A one-dimensional cluster A₃BC with contact forces

The real line holds three bosons A of mass 9, one particle B of mass 1 and a fixed centre C. H = Σpᵢ²/2mᵢ + Σgᵢⱼδ(xᵢ − xⱼ) over ten pairs (ħ = 1), where g(AA) = 1, g(AB) = 0, g(AC) = −3 and g(BC) = −2. Is A₃BC stable, and where is the bottom E of its spectrum?

Decimal bounds, including those on the margin of stability, are rounded outwards (lower ones down, upper ones up). Percentages come from the printed bounds.

A pair of reduced mass μ has the cusp exp(−κ|x|), with κ = −μg: κ(AA) = −1 × 9/2 = −9/2, κ(AB) = 0 × 9/10 = 0, κ(AC) = 3 × 9 = 27 and κ(BC) = 2 × 1 = 2. So AC is bound at −½ × 27 × 3 = −81/2 and BC is bound at −½ × 2 × 2 = −2.

Share each particle's kinetic energy equally among its attractive pairs (one for A, one for B), which then have reduced masses μ(AC) = 9 and μ(BC) = 1. Dropping the AA repulsion leaves E ≥ −Σμg²/2 = −247/2 = −123.5000.

Barta: E is at least the least Hψ/ψ of any positive ψ. The product ψ of the ten cusps cancels every δ, and decays in each gap at the rate a = Σκ of the pairs spanning it. With vᵢ = −∂ᵢ ln ψ/mᵢ, the ten orderings up to reflection have
ordering | a | v | Hψ/ψ = −Σ½mv² | probability
AAABC | 18, 45, 81, 83 | −2, −3, −4, −2, 0 | −265/2 | 0.0022
AAACB | 18, 45, 81, 2 | −2, −3, −4, 0, 2 | −265/2 | 0.0909
AABAC | 18, 45, 47, 83 | −2, −3, −2, −4, 0 | −265/2 | 0.0038
AABCA | 18, 45, 47, 18 | −2, −3, −2, 0, 2 | −157/2 | 0.0174
AACAB | 18, 45, 20, 2 | −2, −3, 0, 2, 2 | −157/2 | 0.3682
AACBA | 18, 45, 20, 18 | −2, −3, 0, 2, 2 | −157/2 | 0.0409
ABAAC | 18, 20, 47, 83 | −2, −2, −3, −4, 0 | −265/2 | 0.0085
ABACA | 18, 20, 47, 18 | −2, −2, −3, 0, 2 | −157/2 | 0.0392
ACAAB | 18, 47, 20, 2 | −2, 0, 3, 2, 2 | −157/2 | 0.3525
BAAAC | 2, 20, 47, 83 | −2, −2, −3, −4, 0 | −265/2 | 0.0764
The least value, in AAABC, AAACB, AABAC, ABAAC and BAAAC, proves E ≥ −265/2 = −132.5000. The probabilities go as 1/Πa, and averaging with their unrounded values gives E ≤ −1943/22 ≤ −88.3181.

The v need not be a gradient. Squaring ∂ᵢ + mᵢvᵢ proves E ≥ −max Σ½mv² whenever the separation speeds of two neighbours, before and after their exchange, add up to at least −2g: −2 for AA, 0 for AB, 6 for AC and 4 for BC. The centre C keeps v = 0. The optimum rounds to this, with v reversed and negated in mirror images.
ordering | v | Σ½mv²
AAABC | −1.42, −2.42, −3.42, −2.22, 0 | 90.5256
AAACB | −1.43, −2.43, −3.43, 0, 1.78 | 90.30035
AABAC | −1.5, −2.5, −2.13, −3.33, 0 | 90.4185
AABCA | −1.94, −2.94, −2.2, 0, 2.67 | 90.33245
AACAB | −2, −3, 0, 2.57, 2.08 | 90.38525
AACBA | −2.14, −3.14, 0, 1.8, 2.29 | 90.19485
ABAAC | −1.72, −1.98, −2.35, −3.35, 0 | 90.6255
ABACA | −2.09, −2.12, −2.86, 0, 2.65 | 90.3131
ACAAB | −2.57, 0, 3, 2, 2.03 | 90.2825
BAAAC | −1.69, −1.43, −2.43, −3.43, 0 | 90.1442
In AACAB, for instance, AA has 2 × (−1) = −2, AC has 3 + 3 = 6 with ACAAB, CA has 2.57 + 3.43 = 6 with AAACB and AB has −0.49 + 0.49 = 0 with AACBA. Hence E ≥ −90.6255.

For an upper bound, let the rate in a gap depend freely on the two groups that it separates: a = 19.6 for A–A₂BC, 2 for B–A₃C, 78.7 for C–A₃B, 45.6 for A₂–ABC, 21.7 for AB–A₂C, 47.6 for AC–A₂B and 76.7 for BC–A₃.
ordering | probability, rounded to sum to 1 | v | Σ½mv² | contacts Σga
AAABC | 0.0026 | −98/45, −26/9, −311/90, −2, 0 | 114.6 | 19.6 + 45.6 − 157.4 = −92.2
AAACB | 0.1022 | −98/45, −26/9, −311/90, 0, 2 | 114.6 | 19.6 + 45.6 − 230.1 − 4 = −168.9
AABAC | 0.0042 | −98/45, −26/9, −2, −311/90, 0 | 114.6 | 19.6 − 236.1 = −216.5
AABCA | 0.0168 | −98/45, −26/9, −2, 0, 98/45 | 82.24 | 19.6 − 95.2 − 58.8 = −134.4
AACAB | 0.3611 | −98/45, −26/9, 0, 197/90, 2 | 82.46 | 19.6 − 136.8 − 65.1 = −182.3
AACBA | 0.0368 | −98/45, −26/9, 0, 2.1, 98/45 | 82.45 | 19.6 − 136.8 − 43.4 = −160.6
ABAAC | 0.0088 | −98/45, −2.1, −259/90, −311/90, 0 | 114.5 | 47.6 − 236.1 = −188.5
ABACA | 0.0353 | −98/45, −2.1, −259/90, 0, 98/45 | 82.16 | −142.8 − 58.8 = −201.6
ACAAB | 0.3460 | −98/45, 0, 259/90, 197/90, 2 | 82.17 | −58.8 − 142.8 + 21.7 = −179.9
BAAAC | 0.0862 | −2, −197/90, −259/90, −311/90, 0 | 114.6 | 21.7 + 47.6 − 236.1 = −166.8
The unrounded entries give E ≤ −88.9078, and sums of 3, 8 and 24 such functions, with identical particles told apart and then symmetrized, give −89.0232, −89.2272 and −89.3825 (2.7 s).

Against E ≤ −89.3825, relative gaps are 38% for shared kinetic energy, 48% for Barta and 1.0% for the unrounded v, whose bound is −90.3087 (20 ms). Dropping the AA repulsion lowers that to −123.500. Uncertified, the optimum's multipliers (and the trial state) give probability 0.335 (0.354) to AACAB, 0.320 (0.335) to ACAAB and 0.129 (0.112) to AAACB, the trial state's three likeliest orderings, while ⟨δ⟩ is 8.61 (9.35) for AA, 1.79 (1.82) for AB, 22.50 (22.57) for AC and 1.98 (2.01) for BC.

The same bound on the fragments gives thresholds of at least −88.3511 for B + A₃C, at least −71.1825 for A + A₂BC, at least −69.1922 for AB + A₂C, −85/2 for A₂ + ABC, −81/2 for AC + A₂B, −2 for BC + A₃ and 0 for C + A₃B. So A₃BC is stable, by at least 1.0314, or about 1.2% of |E|.